Delsarte–Yudin bounds for 190 particles on the sphere S⁷ with the long-range repulsion −√r

N = 190 classical particles lie on the unit sphere in ℝ⁸, and r is the chord between two. The energy E sums −√r over all 17955 pairs, and E₀ is its minimum.

Bounds are rounded outwards (lower ones down, upper ones up). Gaps come from the printed bounds, and shares of the gap are rounded so that they add up.

With t = x·y = 1 − r²/2, a pair has f(t) = −(2 − 2t)^(1/4). The zonal polynomials of S⁷ are P₁ = t, P₂ = (8t² − 1)/7, P₃ = (10t³ − 3t)/7, P₄ = (40t⁴ − 20t² + 1)/21, P₅ = (56t⁵ − 40t³ + 5t)/21, P₆ = (896t⁶ − 840t⁴ + 180t² − 5)/231, … By the addition theorem, each structure factor S_k = 1 + (1/95) Σ_pairs P_k(t) is a sum of squares. For h = Σ c_k P_k,
E = 18050 c₀ − 95 h(1) + Σ_pairs (f − h) + 95 Σ_(k≥1) c_k S_k,
so E₀ ≥ 18050 c₀ − 95 h(1) if h ≤ f and c₁, c₂, … ≥ 0.

Where should h touch f? The uniform moments are ⟨t^j⟩ = 0, 1/8, 0, 3/80, 0, 1/64, 0, … If S₁ to S_m vanished, a particle's 189 partners would have Σ t^j = 190⟨t^j⟩ − 1 = −1, 91/4, −1, 49/8, −1, 63/32, −1, … up to j = m. Rule m, the Gauss or Radau quadrature for these sums, puts w partners at each root t of a polynomial. As f's derivatives are nonnegative, its Hermite interpolant there is an h ≤ f. Each has c_k ≥ 0, and proves E₀ ≥ 95 Σ w f. The last column is the rule's own 1 + Σ w P_(m+1)(t), which no real configuration can make negative. All entries are calculated from the unrounded t and w.
m | polynomial | t (w) | f(t) | lower bound | S_(m+1)
1 | 189t + 1 | −0.005 (189) | −1.191 | −21381 | −26
2 | (t + 1)(752t − 87) | −1 (20.49), 0.116 (168.51) | −1.414, −1.153 | −21214.1 | −27
3 | 724t² + 28t − 87 | −0.367 (90.68), 0.328 (98.32) | −1.286, −1.077 | −21133.8 | −6.4
4 | (t + 1)(870t² − 118t − 87) | −1 (3.85), −0.256 (107.58), 0.391 (77.57) | −1.414, −1.259, −1.050 | −21123.58 | −6.0
5 | 730t³ + 140t² − 191t − 14 | −0.584 (31.55), −0.071 (103.9), 0.463 (53.55) | −1.334, −1.210, −1.018 | −21118.553 | −0.75
6 | (t + 1)(472t³ + 50t² − 118t − 5) | −1 (0.52), −0.536 (37.6), −0.042 (100.27), 0.472 (50.61) | −1.414, −1.324, −1.201, −1.014 | −21118.245 | 1.5
At m = 7, 136t⁴ + 336t³ + 16t² − 84t − 5 has a root outside (−1, 1). Rule 6 has S₈ = 3.7, S₉ = −0.46, S₁₀ = 0.13, S₁₁ = 0.94, S₁₂ = 1.9.

For an explicit h of degree 5, round the nodes to −0.6, −0.6, −0.05, −0.05, 0.45, 0.45 (doubled where h is tangent). Calculated unrounded and shown to 7 decimals, f's divided differences are
order 0: −1.3374806, −1.3374806, −1.2038013, −1.2038013, −1.0241137, −1.0241137
order 1: 0.2089813, 0.2430532, 0.2866194, 0.3593753, 0.4655062
order 2: 0.0619488, 0.0792112, 0.1455119, 0.2122618
order 3: 0.0313861, 0.0631435, 0.1334999
order 4: 0.0302452, 0.0670061
order 5: 0.0350104
h = −1.3374806 + 0.2089813(t + 0.6) + 0.0619488(t + 0.6)² + 0.0313861(t + 0.6)²(t + 0.05) + 0.0302452(t + 0.6)²(t + 0.05)² + 0.0350104(t + 0.6)²(t + 0.05)²(t − 0.45)
= −1.1892122 + 0.2970988t + 0.1095385t² + 0.0671162t³ + 0.060004t⁴ + 0.0350104t⁵
= −1.1732698 + 0.3216099 P₁ + 0.122098 P₂ + 0.0644866 P₃ + 0.0315021 P₄ + 0.0131289 P₅.
Here f − h = (t + 0.6)²(t + 0.05)²(t − 0.45)² f⁽⁶⁾(ξ)/720 ≥ 0, h(1) = −0.6204443 and E₀ ≥ −21118.58.

Rule 6 violates S₉ ≥ 0. Linear programs go further, with h ≤ f proved in interval arithmetic.
degree | k > 6 held at S_k ≈ 0 | nearest shells t (w) with w ≥ 0.01, uncertified | lower bound | next S_k ≤ −0.002 (k ≤ 22) | seconds
9 | 9 | −0.526 (38.11), −0.039 (99.57), 0.472 (50.39) | −21118.232 | S₁₀ = −0.34 | 0.06
10 | 9, 10 | −0.485 (32.95), −0.034 (97.9), 0.473 (50.11) | −21118.219 | – | 0.06

The best of 29 numerical descents has, numerically, 59 kinds of site, with t from −0.998 to 0.625. Its verified energy gives −21118.219 ≤ E₀ ≤ −21117.793. Random positions average −21059.46, so the correlation energy (the amount that the upper bound saves) is 58.33. Relative to the correlation energy, the gap is 451% at degree 1, 165% at 2, 27% at 3, 9.9% at 4, 1.3% at 5, 0.77% at 6, 0.75% at 9 and 0.73% at 10.

Of the remaining gap of 0.426, Σ (f − h) supplies 26.7% (all shares are uncertified, and from unrounded values). Here the trial's pairs are assigned to the relaxed optimum's nearest shell in t:
r | partners, relaxed | partners, trial | share of gap
1.027 | 50.1 | 48.64 | 18.5%
1.438 | 97.9 | 96.57 | 6.8%
1.723 | 33.0 | 35.44 | 0.8%
1.821 | 7.68 | 7.86 | 0.1%
2.000 | 0.36 | 0.48 | 0.5%
The S_k supply 73.3%. Forbidding P_k at degree 10 adds the last column to the relative gap. A 0 means zero within the solvers' tolerance.
k | c_k | relaxed S_k | trial S_k | share of gap | loss
1 | 0.322 | 0 | 8.8×10⁻⁹ | under 0.1% | 4100%
2 | 0.124 | 0 | 8.0×10⁻⁵ | 0.2% | 386%
3 | 0.0667 | 0 | 0.00070 | 1.1% | 129%
4 | 0.0359 | 0 | 0.017 | 13.4% | 23%
5 | 0.0160 | 0 | 0.073 | 26.1% | 7.3%
6 | 0.00430 | 0 | 0.24 | 23.3% | 0.34%
7 | 0 | 1.7 | 1.5 | 0% | 0
8 | 0 | 3.3 | 2.8 | 0% | 0
9 | 0.000766 | 0 | 0.35 | 6.0% | 0.044%
10 | 0.000577 | 0 | 0.25 | 3.2% | 0.022%

No slack term can exceed the gap, so a ground state has every r ≥ 0.02 (by interval bounds on the last f − h; the trial's least is 0.866) and S₁ ≤ 0.426/(95c₁) ≤ 0.014, or |Σx| ≤ 1.7.